16 free fermions in a floor plan of six rectangles

· · A B
C D E ·
F · · ·

The lettered columns are 2, 2, 1 and 1 wide, and the rows, from the top, 1, 2 and 2 high. Spinless fermions fill the lowest 16 levels λₙ of the continuum −∇² in their union, which has hard walls. Bound each level and the total energy. Which particle numbers close a shell?

Bounds, including those on the gaps between levels, are rounded outwards (lower ones down, upper ones up). Gaps and percentages come from the printed bounds.

With area 16, the Li–Yau bound on the sum is 2π×16²/16 ≥ 100.5. Cutting the region into rectangles, and freeing each side that isn't entirely wall, lowers every level. A rectangle's levels are π² times the sum of (half-waves/length)² along x and y:

piece | size | hard on | levels/π²
AB | 2×1 | left, right, top | (1/2)² + (1/2)² = 1/2; 1 + (1/2)² = 5/4; too high: (1/2)² + (3/2)² = 5/2
CF | 2×4 | left, bottom, top | (1/4)² + (1/4)² = 1/8; (1/4)² + (1/2)² = 5/16; (1/4)² + (3/4)² = 5/8; (3/4)² + (1/4)² = 5/8; (3/4)² + (1/2)² = 13/16; (1/4)² + 1 = 17/16; (3/4)² + (3/4)² = 9/8; too high: (3/4)² + 1 = 25/16
D | 2×2 | bottom, top | 0 + (1/2)² = 1/4; (1/2)² + (1/2)² = 1/2; 0 + 1 = 1; (1/2)² + 1 = 5/4; 1 + (1/2)² = 5/4; too high: 1 + 1 = 2
E | 1×2 | right, bottom | (1/2)² + (1/4)² = 5/16; (1/2)² + (3/4)² = 13/16; too high: (1/2)² + (5/4)² = 29/16

Hard partitions raise every level:

piece | size | levels/π²
AB | 2×1 | (1/2)² + 1 = 5/4; 1 + 1 = 2; too high: (3/2)² + 1 = 13/4
CDE | 5×2 | (1/5)² + (1/2)² = 29/100; (2/5)² + (1/2)² = 41/100; (3/5)² + (1/2)² = 61/100; (4/5)² + (1/2)² = 89/100; (1/5)² + 1 = 26/25; (2/5)² + 1 = 29/25; 1 + (1/2)² = 5/4; (3/5)² + 1 = 34/25; (4/5)² + 1 = 41/25; (6/5)² + (1/2)² = 169/100; 1 + 1 = 2; too high: (7/5)² + (1/2)² = 221/100
F | 2×2 | (1/2)² + (1/2)² = 1/2; (1/2)² + 1 = 5/4; 1 + (1/2)² = 5/4; 1 + 1 = 2; too high: (1/2)² + (3/2)² = 5/2

Crouzeix–Raviart levels μₙ on triangles of diameter at most h give 1/λₙ ≤ 1/μₙ + (0.1893h)² (Liu). This proves λ₁₈ ≥ 19.3, which lets the Lehmann–Goerisch method turn 17 piecewise polynomial Ritz functions into lower bounds. Level by level, there are four lower bounds and two upper ones:

n | ≥ cut | ≥ enclosing 6×5 box | ≥ Liu | ≥ Lehmann | ≤ Ritz | ≤ partitioned
1 | 1.23 | 0.66 | 2.35 | 2.36435 | 2.36436 | 2.87
2 | 2.46 | 1.49 | 3.30 | 3.31972 | 3.31973 | 4.05
3 | 3.08 | 1.85 | 4.32 | 4.34499 | 4.34500 | 4.94
4 | 3.08 | 2.67 | 5.64 | 5.69224 | 5.69225 | 6.03
5 | 4.93 | 2.86 | 7.56 | 7.63393 | 7.63395 | 8.79
6 | 4.93 | 3.82 | 8.10 | 8.20887 | 8.20891 | 10.27
7 | 6.16 | 4.04 | 9.20 | 9.35577 | 9.35585 | 11.45
8 | 6.16 | 4.64 | 10.36 | 10.49360 | 10.49366 | 12.34
9 | 8.01 | 4.78 | 10.85 | 10.97706 | 10.97712 | 12.34
10 | 8.01 | 5.96 | 11.62 | 11.77509 | 11.77518 | 12.34
11 | 9.86 | 6.02 | 12.17 | 12.32869 | 12.32876 | 12.34
12 | 10.48 | 6.59 | 12.76 | 12.94661 | 12.94674 | 13.43
13 | 11.10 | 7.24 | 14.24 | 14.48871 | 14.48890 | 16.19
14 | 12.33 | 7.41 | 15.51 | 15.76605 | 15.76637 | 16.68
15 | 12.33 | 7.93 | 16.69 | 16.99610 | 16.99680 | 19.74
16 | 12.33 | 8.43 | 17.22 | 17.52994 | 17.53157 | 19.74

Below, bracketing sums the cut and partitioned columns, and the finer Liu row and the last row sum theirs. The other rows are separate runs. Rows with a polynomial degree use Lehmann–Goerisch and Ritz, on meshes that are plain or graded towards the re-entrant corners. Liu's totals are compared with the last upper bound.

method | size | total ≥ | total ≤ | gap/upper | time
bracketing | 4 and 3 pieces | 116 | 184 | 37% | –
Liu, h = 0.56 | 350 edges | 135.4 | – | 18% | 50 ms
Liu, h = 0.14 | 5864 edges | 161.8 | – | 1.5% | 0.8 s
degree 2 | 103 functions | no bound, as Ritz value 17 is 19.98 | 173.0 | – | 8 ms
degree 3 | 247 functions | 160.9 | 165.1 | 2.5% | 30 ms
degree 3, graded | 571 functions | 162.3 | 164.7 | 1.5% | 40 ms
degree 5, graded | 2561 functions | 164.2217 | 164.2252 | 0.0021% | 0.2 s

With λ₁₇ ≥ 18.04198, the lower bounds' mean spacing is 0.980. The widest proved gaps follow four particles (at least 1.94, or 2.0 spacings), twelve particles (at least 1.54, or 1.6 spacings) and three particles (at least 1.34, or 1.4 spacings). Even the narrowest, after eight particles, is at least 0.48, so all 16 levels are simple.